Weighted clusters for the spin-1 Heisenberg model on a modulated simple cubic lattice, J = (0.6, 0.2, 1, −1)

Spins 1 sit on an infinite simple cubic lattice with a periodic pattern of couplings. Its 3D cell has eight sites (A1 to A8), and A3(0,1,0) is A3 shifted by (0,1,0) cells. Each cell's 24 bonds form four symmetry classes:
class 1, J₁ = 0.6: A1–A4, A1–A6, A2–A3(0,1,0), A2–A7(0,0,1), A3–A8(0,0,1), A4–A5, A5–A6, A7–A8(0,1,0) (making squares)
class 2, J₂ = 0.2: A1–A4(0,1,0), A1–A6(0,0,1), A2–A3, A2–A7, A3–A8, A4–A5(0,0,1), A5–A6(0,−1,0), A7–A8 (making squares)
class 3, J₃ = 1: A1–A2, A3–A4, A5–A8, A6–A7 (making dimers)
class 4, J₄ = −1: A1–A8(1,0,1), A2–A5(−1,1,0), A3–A6(−1,0,0), A4–A7(1,−1,1) (making dimers)
H = Σ J Sᵢ·Sⱼ counts each bond once, with ħ = 1. Bound the ground-state energy per site, e.

Bounds are rounded outwards (lower ones down, upper ones up). Unless stated otherwise, gaps and percentages come from the printed numbers.

Let c₁, c₂, c₃, c₄ be the means of ⟨S·S⟩ over each class. Then e = 0.6 c₁ + 0.2 c₂ + 0.5 c₃ − 0.5 c₄. Adding angular momenta shows −c₄ ≥ −1 on a bond, c₂ + c₃ ≥ −3 on a two-arm star (A1, A2, A4(0,1,0)) and 2c₁ + c₃ ≥ −4 on a three-arm star (A1, A2, A4, A6). Multiplying by 0.5, 0.2 and 0.3 and summing gives e ≥ −2.3000.

Any state bounds e from above. These repeat a unit along the given cell vectors, perhaps with commuting or disjoint gates on top, so that interval arithmetic can evaluate them on the infinite lattice.
optimized unit | repeated by | e ≤
16 unentangled spins | (2,−1,1) (0,1,0) (0,0,1) | −1.8 + 10⁻⁶
16 spins with 48 commuting gates exp(−iθSᶻSᶻ), one a bond, in local axes | (2,−1,1) (0,1,0) (0,0,1) | −1.9356
two 8-site clusters | (2,−1,1) (0,1,0) (0,0,1) | −1.9130
two 8-site clusters joined by four 3-site and one 2-site gate | (2,−1,1) (0,1,0) (0,0,1) | −1.9353

For Anderson's cluster bound, spread one cell's total couplings, 4.8 for c₁, 1.6 for c₂, 4 for c₃ and −4 for c₄, over the matching terms in a cluster, to make an operator W. Averaged over its symmetry copies, ⟨W⟩ = 8e in the ground state, so e ≥ λ/8 for its lowest eigenvalue λ. The weights can be tuned, and other terms added with weights that cancel over equivalent places, since neither changes that average. These are four of 21 clusters tried with tuned weights, each the best trade-off of bound and simplicity in its size range, except III, picked as a weaker contrast:
I, A1 with its six neighbours: A1, A2, A8(1,0,1), A4, A6, A4(0,1,0), A6(0,0,1)
II, A1 with its six neighbours and one further site: A1, A2, A8(1,0,1), A4, A6, A5, A4(0,1,0), A6(0,0,1)
III, a square with four of its 16 neighbours: A1, A4(0,1,0), A7(1,0,1), A8(1,0,1), A2, A3(0,1,0), A5(1,0,1), A6(1,0,1)
IV, A1 with its six neighbours and three further sites: A1, A2, A8(1,0,1), A4, A6, A5, A4(0,1,0), A6(0,0,1), A3, A7

The table has certified lower bounds on e, with the number of free weights in brackets. The gap is from a row's best bound to the best trial state's energy, relative to that energy's magnitude, 1.9356.
cluster | sites | bonds by class | equal weights | tuned weights | added pair terms | added four-site terms | gap | seconds
I | 7 | 2+2+1+1 | −2.1318 | none free | −2.1136 (2) | none free | 9.2% | 0.1
II | 8 | 4+2+1+1 | −2.2039 | −2.1307 (1) | −2.1110 (6) | none free | 9.1% | 0.5
III | 8 | 2+2+4+2 | −2.3499 | none free | none free | none free | 21% | <0.1
IV | 10 | 4+4+3+1 | −2.1431 | −2.1071 (3) | −2.0997 (18) | not run | 8.5% | 23
On IV, tuned weights close 17% of the gap from −2.1431 and added pair terms 3.6%. The 7 sites of I beat the 8 of III by 0.2363.

Number the sites of IV from 1 to 10. Each row's terms share its weight evenly.
for | terms | equal weight | mean in a ground state of that W | tuned weight
c₁ | 1–4, 1–5 | 2.4 | −1.067 | 4.1
c₁ | 4–6, 5–6 | 2.4 | −1.302 | 0.7
c₂ | 1–7, 1–8 | 0.8 | −1.203 | 1.5
c₂ | 2–9, 2–10 | 0.8 | −1.165 | 0.1
c₃ | 1–2 | 4/3 | −1.308 | 2.7
c₃ | 4–9, 5–10 | 8/3 | −1.452 | 1.3
c₄ | 1–3 | −4 | 0.988 | −4
Equal weights let c₁ be −1.302 on 4–6 but −1.067 on the equivalent 1–4. Tuning gives these two terms the weights 0.35 and 2.1, and both means become −1.181 in a mixture of the tuned W's lowest states. For total Sᶻ = 0, 1, 2, 3, 4, W's lowest levels are −16.8570, −16.7457, −16.5109, −16.1222, −15.5138, and no other sector goes below the least of them. With these rounded weights, interval Cholesky factorization proves W ≥ −16.8571, so e ≥ −2.1072. The table's −2.1071 comes from a separate certificate, with the weights tuned to seven decimals.

That optimum still tells apart operators that the lattice makes equivalent. Added terms equalize the sets (a) and (b) in turn, each the best of up to four tried, using four of the 15 further free weights.
set | added terms | mean just before its turn | weight
(a) | S·S on 7–8 | 1.000 | 1
(a) | S·S on 9–10 | 0.926 | −1
(b) | S·S on 1–9, 1–10 | 0.953 | 0.4
(b) | S·S on 2–4, 2–5 | 0.962 | 2.3
(b) | S·S on 2–7, 2–8 | 0.946 | −3
(b) | S·S on 6–9, 6–10 | 0.985 | 0.3
The seven earlier weights are now 4.3, 0.5, 1.4, 0.2, 2.9, 1.1, −4. With this rounding, W ≥ −16.7997, so e ≥ −2.1000, a gain of 0.0072. With unrounded weights, the two steps bring 43% and 57% of the gain. The table's −2.0997 comes from a separate certificate, with all 18 free weights tuned to seven decimals.

The best lower bound is the table's entry for IV with added pair terms, whose certificate isn't printed. So −2.0997 ≤ e ≤ −1.9356, which is 0.1356 to 0.2997 below the unentangled state's −1.8. Quantum Monte Carlo on 1152 sites at temperature 1/20 gives an uncertified −1.9615 ± 0.0005, 84% of the way from the lower bound to the upper.
uncertified mean | optimum of cluster IV | best trial state | difference × coefficient in e
c₁ | −1.1802 | −1.0957 | 0.0507
c₂ | −1.0731 | −0.9746 | 0.0197
c₃ | −1.3669 | −1.2450 | 0.0610
c₄ | 0.9868 | 0.9215 | 0.0327
The last column adds up to 0.1641, which is cluster IV's gap.

Retuning cluster II, without added terms, at other values of J₄ gives these bounds, beside its uncertified means:
J₄ | e ≥ | c₁ | c₂ | c₃ | c₄
−1.75 | −2.5032 | −1.22 | −0.93 | −1.43 | 1.00
−1.5 | −2.3789 | −1.22 | −0.93 | −1.43 | 0.99
−1.25 | −2.2547 | −1.22 | −0.93 | −1.44 | 0.99
−0.75 | −2.0071 | −1.21 | −0.92 | −1.45 | 0.99
−0.5 | −1.8842 | −1.21 | −0.92 | −1.46 | 0.98
0 | −1.6441 | −1.20 | −0.89 | −1.49 | 0.15
Used as a trial state at another J₄, the original ground state has energy e + (0.5 c₄)(J₄ + 1), which can't be below that row's bound. Since e ≤ −1.9356, J₄ = 0 gives c₄ ≥ (−1.6441 + 1.9356)/0.5 ≥ 0.583.